Three-spin clusters in a Heisenberg magnet on a graph of eight sites and nine bonds

Site i has spin sᵢ and spin vector Sᵢ (ħ = 1). Enclose the lowest eigenvalue E₀ of
  (a) H = S₁·S₂ + 3S₁·S₃ + 3S₂·S₄ + S₃·S₅ + 3S₃·S₆ + 2S₄·S₇ + S₄·S₈ + 3S₅·S₈ + S₆·S₇, with all spins 1/2
  (b) H = 5S₁·S₂ + 4S₁·S₃ + 6S₂·S₄ + 4S₃·S₅ + 4S₃·S₆ + 4S₄·S₇ + 6S₄·S₈ + 5S₅·S₈ + 5S₆·S₇, with all spins 1/2

Bounds are rounded outwards (lower ones down, upper ones up). Percentages come from the rounded numbers as printed.

(a) Giving each term its own lowest eigenvalue, E₀ ≥ −27/2. On the doublets of three spins ½, the swaps 2Sᵢ·Sⱼ + ½ act as reflections in mirrors 60° apart. So a cluster with couplings u, v, w has the levels −(u + v + w)/4 ± R/2, with R² = u² + v² + w² − uv − uw − vw, and a quartet at (u + v + w)/4. Split H into these parts:
  (2/3)S₁·S₂ + (2/3)S₁·S₃ has R² = 4/9 + 4/9 − 4/9 = 4/9, minimum −2/3
  (1/3)S₁·S₂ + (1/3)S₂·S₄ has R² = 1/9 + 1/9 − 1/9 = 1/9, minimum −1/3
  (7/3)S₁·S₃ + 2S₃·S₆ has R² = 49/9 + 4 − 14/3 = 43/9, minimum −13/12 − √43/6
  (8/3)S₂·S₄ + 2S₄·S₇ has R² = 64/9 + 4 − 16/3 = 52/9, minimum −7/6 − √13/3
  S₃·S₅ + (3/2)S₅·S₈ has R² = 1 + 9/4 − 3/2 = 7/4, minimum −5/8 − √7/4
  S₃·S₆ + S₆·S₇ has R² = 1 + 1 − 1 = 1, minimum −1
  S₄·S₈ + (3/2)S₅·S₈ has R² = 7/4, minimum −5/8 − √7/4
The shared terms add up: 2/3 + 1/3 = 1 for S₁·S₂; 2/3 + 7/3 = 3 for S₁·S₃; 1/3 + 8/3 = 3 for S₂·S₄; 2 + 1 = 3 for S₃·S₆; 3/2 + 3/2 = 3 for S₅·S₈. So E₀ ≥ −11/2 − √7/2 − √13/3 − √43/6 ≥ −9.1177.

For an upper bound, take 2a + 3b − c, where a = (1,2)(3,6)(4,7)(5,8), b = (1,3)(2,4)(5,8)(6,7), c = (1,6)(2,7)(3,4)(5,8) are products of singlets (↑↓ − ↓↑)/√2. Between two of them, Sᵢ·Sⱼ is −3/4 or 3/4 times the overlap if their bonds link i to j in an odd or even number of steps, and otherwise 0. So
  ⟨a|H|a⟩ = (3/4)(−1 − 3 − 2 − 3) = −27/4
  ⟨a|b⟩ = 1/4, ⟨a|H|b⟩ = (3/16)(−1 − 3 − 3 − 3 − 2 − 3 − 1) = −3
  ⟨a|c⟩ = 1/4, ⟨a|H|c⟩ = (3/16)(−1 + 3 + 3 − 3 − 2 − 3 − 1) = −3/4
  ⟨b|H|b⟩ = (3/4)(−3 − 3 − 3 − 1) = −15/2
  ⟨b|c⟩ = 1/4, ⟨b|H|c⟩ = (3/16)(−1 − 3 − 3 + 3 + 2 − 3 − 1) = −9/8
  ⟨c|H|c⟩ = (3/4)(−3) = −9/4
and ⟨H⟩ = [4·(−27/4) + 12·(−3) − 4·(−3/4) + 9·(−15/2) − 6·(−9/8) − 9/4]/[4 + 12·(1/4) − 4·(1/4) + 9 − 6·(1/4) + 1] = −246/29 ≤ −8.4827.

Hence −9.1177 ≤ E₀ ≤ −8.4827, a gap of 7.5% of the trial energy's depth below the spectrum's mean (at 0). Numerically (uncertified) E₀ ≈ −8.6100, so the lower bound has 80% of the slack.

(b) Term by term, E₀ ≥ −129/4. Split H into these parts:
  (5/2)S₁·S₂ + (5/2)S₁·S₃ has R² = 25/4 + 25/4 − 25/4 = 25/4, minimum −5/2
  (5/2)S₁·S₂ + (5/2)S₂·S₄ has R² = 25/4, minimum −5/2
  (3/2)S₁·S₃ + (3/2)S₃·S₆ has R² = 9/4 + 9/4 − 9/4 = 9/4, minimum −3/2
  (7/2)S₂·S₄ + (7/2)S₄·S₈ has R² = 49/4 + 49/4 − 49/4 = 49/4, minimum −7/2
  (3/2)S₃·S₅ + (3/2)S₃·S₆ has R² = 9/4, minimum −3/2
  (5/2)S₃·S₅ + (5/2)S₅·S₈ has R² = 25/4, minimum −5/2
  S₃·S₆ + S₆·S₇ has R² = 1, minimum −1
  (5/2)S₄·S₈ + (5/2)S₅·S₈ has R² = 25/4, minimum −5/2
  4S₄·S₇ + 4S₆·S₇ has R² = 16 + 16 − 16 = 16, minimum −4
Here 5/2 + 5/2 = 5 for S₁·S₂, S₅·S₈; 5/2 + 3/2 = 4 for S₁·S₃; 5/2 + 7/2 = 6 for S₂·S₄; 3/2 + 3/2 + 1 = 4 for S₃·S₆; 7/2 + 5/2 = 6 for S₄·S₈; 3/2 + 5/2 = 4 for S₃·S₅; 1 + 4 = 5 for S₆·S₇. So E₀ ≥ −43/2 = −21.5.

For an upper bound, take 4a + 4b + 3c − d, where a = (1,2)(3,5)(4,8)(6,7), b = (1,3)(2,4)(5,8)(6,7), c = (1,2)(3,6)(4,7)(5,8), d = (1,5)(2,8)(3,4)(6,7). So
  ⟨a|H|a⟩ = (3/4)(−5 − 4 − 6 − 5) = −15
  ⟨a|b⟩ = 1/4, ⟨a|H|b⟩ = (3/16)(−5 − 4 − 6 − 4 − 6 − 5 − 5) = −105/16
  ⟨a|c⟩ = 1/4, ⟨a|H|c⟩ = (3/16)(−5 − 4 − 4 − 4 − 6 − 5 − 5) = −99/16
  ⟨a|d⟩ = 1/4, ⟨a|H|d⟩ = (3/16)(−5 + 4 + 6 − 4 − 6 − 5 − 5) = −45/16
  ⟨b|H|b⟩ = (3/4)(−4 − 6 − 5 − 5) = −15
  ⟨b|c⟩ = 1/4, ⟨b|H|c⟩ = (3/16)(−5 − 4 − 6 − 4 − 4 − 5 − 5) = −99/16
  ⟨b|d⟩ = 1/4, ⟨b|H|d⟩ = (3/16)(−5 − 4 − 6 + 4 + 6 − 5 − 5) = −45/16
  ⟨c|H|c⟩ = (3/4)(−5 − 4 − 4 − 5) = −27/2
  ⟨c|d⟩ = 1/4, ⟨c|H|d⟩ = (3/16)(−5 − 4 − 4 − 5 − 5) = −69/16
  ⟨d|H|d⟩ = (3/4)(−5) = −15/4
and ⟨H⟩ = [16·(−15) + 32·(−105/16) + 24·(−99/16) − 8·(−45/16) + 16·(−15) + 24·(−99/16) − 8·(−45/16) + 9·(−27/2) − 6·(−69/16) − 15/4]/[16 + 32·(1/4) + 24·(1/4) − 8·(1/4) + 16 + 24·(1/4) − 8·(1/4) + 9 − 6·(1/4) + 1] = −8331/452 ≤ −18.4314.

Hence −21.5 ≤ E₀ ≤ −18.4314, a gap of 17% of the trial energy's depth below the spectrum's mean (at 0). Numerically E₀ ≈ −18.8754, so the lower bound has 86% of the slack.